Driven two-photon Jaynes–Cummings model with a Kerr term: which of two sectors lies lower

A doublet (σz = ±1, σ₊ = σ₋† = |↑⟩⟨↓|) couples to an untruncated oscillator a. In units of a's quantum,
H = a†a + 0.25σz + 0.2a†²a² + 0.1(a²σ₊ + a†²σ₋) + 0.5(σ₊ + σ₋).
E₁ is the lowest energy among the states that H connects to |0,↓⟩ (no quanta), and E₂ the same for |1,↓⟩. Enclose E₂ − E₁.

Bounds are rounded outwards (lower ones down, upper ones up), and pivots are rounded down. Gaps come from the printed numbers.

First sector. a²σ₊ annihilates |0,↓⟩, and σ₊ and a†²σ₋ alternately generate |0,↓⟩, |0,↑⟩, |2,↓⟩, |2,↑⟩, |4,↓⟩, …. In this chain d(n) = ⟨n|H|n⟩ and β(n) = ⟨n−1|H|n⟩², counting sites from 0.
|2j,↓⟩: d(2j) = 2j − 0.25 + 0.2(2j)(2j−1) = 0.8j² + 1.6j − 0.25, β(2j) = 0.01(2j)(2j−1).
|2j,↑⟩: d(2j+1) = 2j + 0.25 + 0.2(2j)(2j−1) = 0.8j² + 1.6j + 0.25, β(2j+1) = 0.25.
Thus d = −0.25, 0.25, 2.15, 2.65, 6.15, 6.65, 11.75, 12.25, … and β = 0, 0.25, 0.02, 0.25, 0.12, 0.25, 0.3, 0.25, ….

Second sector. a²σ₊ annihilates |1,↓⟩, and σ₊ and a†²σ₋ alternately generate |1,↓⟩, |1,↑⟩, |3,↓⟩, |3,↑⟩, |5,↓⟩, ….
|2j+1,↓⟩: d(2j) = (2j+1) − 0.25 + 0.2(2j+1)(2j) = 0.8j² + 2.4j + 0.75, β(2j) = 0.01(2j+1)(2j).
|2j+1,↑⟩: d(2j+1) = (2j+1) + 0.25 + 0.2(2j+1)(2j) = 0.8j² + 2.4j + 1.25, β(2j+1) = 0.25.
Thus d = 0.75, 1.25, 3.95, 4.45, 8.75, 9.25, 15.15, 15.65, … and β = 0, 0.25, 0.06, 0.25, 0.2, 0.25, 0.42, 0.25, ….

In the first sector, ψ = (20, −12, 1) has Σψ² = 545 and Σdψ² = −100 + 36 + 2.15 = −61.85, and the links subtract 2(240√0.25 + 12√0.02) ≥ 243.39, so ⟨H⟩ ≤ (−61.85 − 243.39)/545 ≤ −0.56. For any weight q > 0, a link can lower the energy by at most qψ(n)² + (β/q)ψ(n−1)², by a completed square. So H ≥ diag R, with R(n) = d(n) − q(n) − β(n+1)/q(n+1) and q(0) = 0. In the second sector, q(2j) = 2j+1 and q(2j+1) = 2.5 give, for n ≥ 1,
R(2j) = 0.8j² + 2.4j + 0.75 − (2j+1) − 0.1 = 0.8j² + 0.4j − 0.35,
R(2j+1) = 0.8j² + 2.4j + 1.25 − 2.5 − 0.01(2j+2) = 0.8j² + 2.38j − 1.27.
Beyond site 3, R(n) ≥ R(4) = 3.65 ≥ x = 0.435, so there the pivots of H − x, eliminated inwards by p(n) = d(n) − x − β(n+1)/p(n+1), are at least q(n). From q(4) = 5, rounding down:
p(3): 4.015 − 0.2/5 → 3.975
p(2): 3.515 − 0.25/3.975 → 3.452
p(1): 0.815 − 0.06/3.452 → 0.797
p(0): 0.315 − 0.25/0.797 → 0.001
All are positive, so E₂ ≥ 0.435 > −0.56 ≥ E₁.

Conversely, for E₂, ψ = (20, −13, 1) has Σψ² = 570 and Σdψ² = 300 + 211.25 + 3.95 = 515.2, and the links subtract 2(260√0.25 + 13√0.06) ≥ 266.36, so ⟨H⟩ ≤ (515.2 − 266.36)/570 ≤ 0.437. For E₁, q(2j) = 1.25(2j) and q(2j+1) = 2.5 give
R(2j) = 0.8j² + 1.6j − 0.25 − 1.25(2j) − 0.1 = 0.8j² − 0.9j − 0.35,
R(2j+1) = 0.8j² + 1.6j + 0.25 − 2.5 − 0.008(2j+1) = 0.8j² + 1.584j − 2.258.
Beyond site 3, R(n) ≥ R(4) = 1.05 ≥ x = −0.562, and from q(4) = 5:
p(3): 3.212 − 0.12/5 → 3.188
p(2): 2.712 − 0.25/3.188 → 2.633
p(1): 0.812 − 0.02/2.633 → 0.804
p(0): 0.312 − 0.25/0.804 → 0.001
Hence 0.995 ≤ E₂ − E₁ ≤ 0.437 + 0.562 = 0.999.

With more digits, and the two gaps' sum relative to the splitting of about 0.997:
last site kept | E₁ | E₂ | both gaps/splitting | decided | time
1 | [−0.5613, −0.5590] | [0.4353, 0.4410] | 0.0080 | yes | 6 ms
2 | [−0.561145, −0.561065] | [0.43606, 0.43622] | 2.4e-4 | yes | 8 ms
3 | [−0.56112706, −0.56112658] | [0.43612306, 0.43612396] | 1.4e-6 | yes | 7 ms
So 0.9972496 ≤ E₂ − E₁ ≤ 0.9972511 from the last row, against 1 without the coupling. The last row's upper states have ⟨a†a⟩ ≈ 0.00165 and ⟨σz⟩ ≈ −0.442, against ⟨a†a⟩ ≈ 1.00 and ⟨σz⟩ ≈ −0.435 (uncertified).

With the couplings scaled by λ:
λ | E₂ − E₁
0.25 | [0.999, 1.000]
0.5 | [0.999, 1.000]
0.75 | [0.998, 0.999]
1 | [0.997, 0.998]
1.25 | [0.995, 0.996]
1.5 | [0.992, 0.993]
2 | [0.985, 0.986]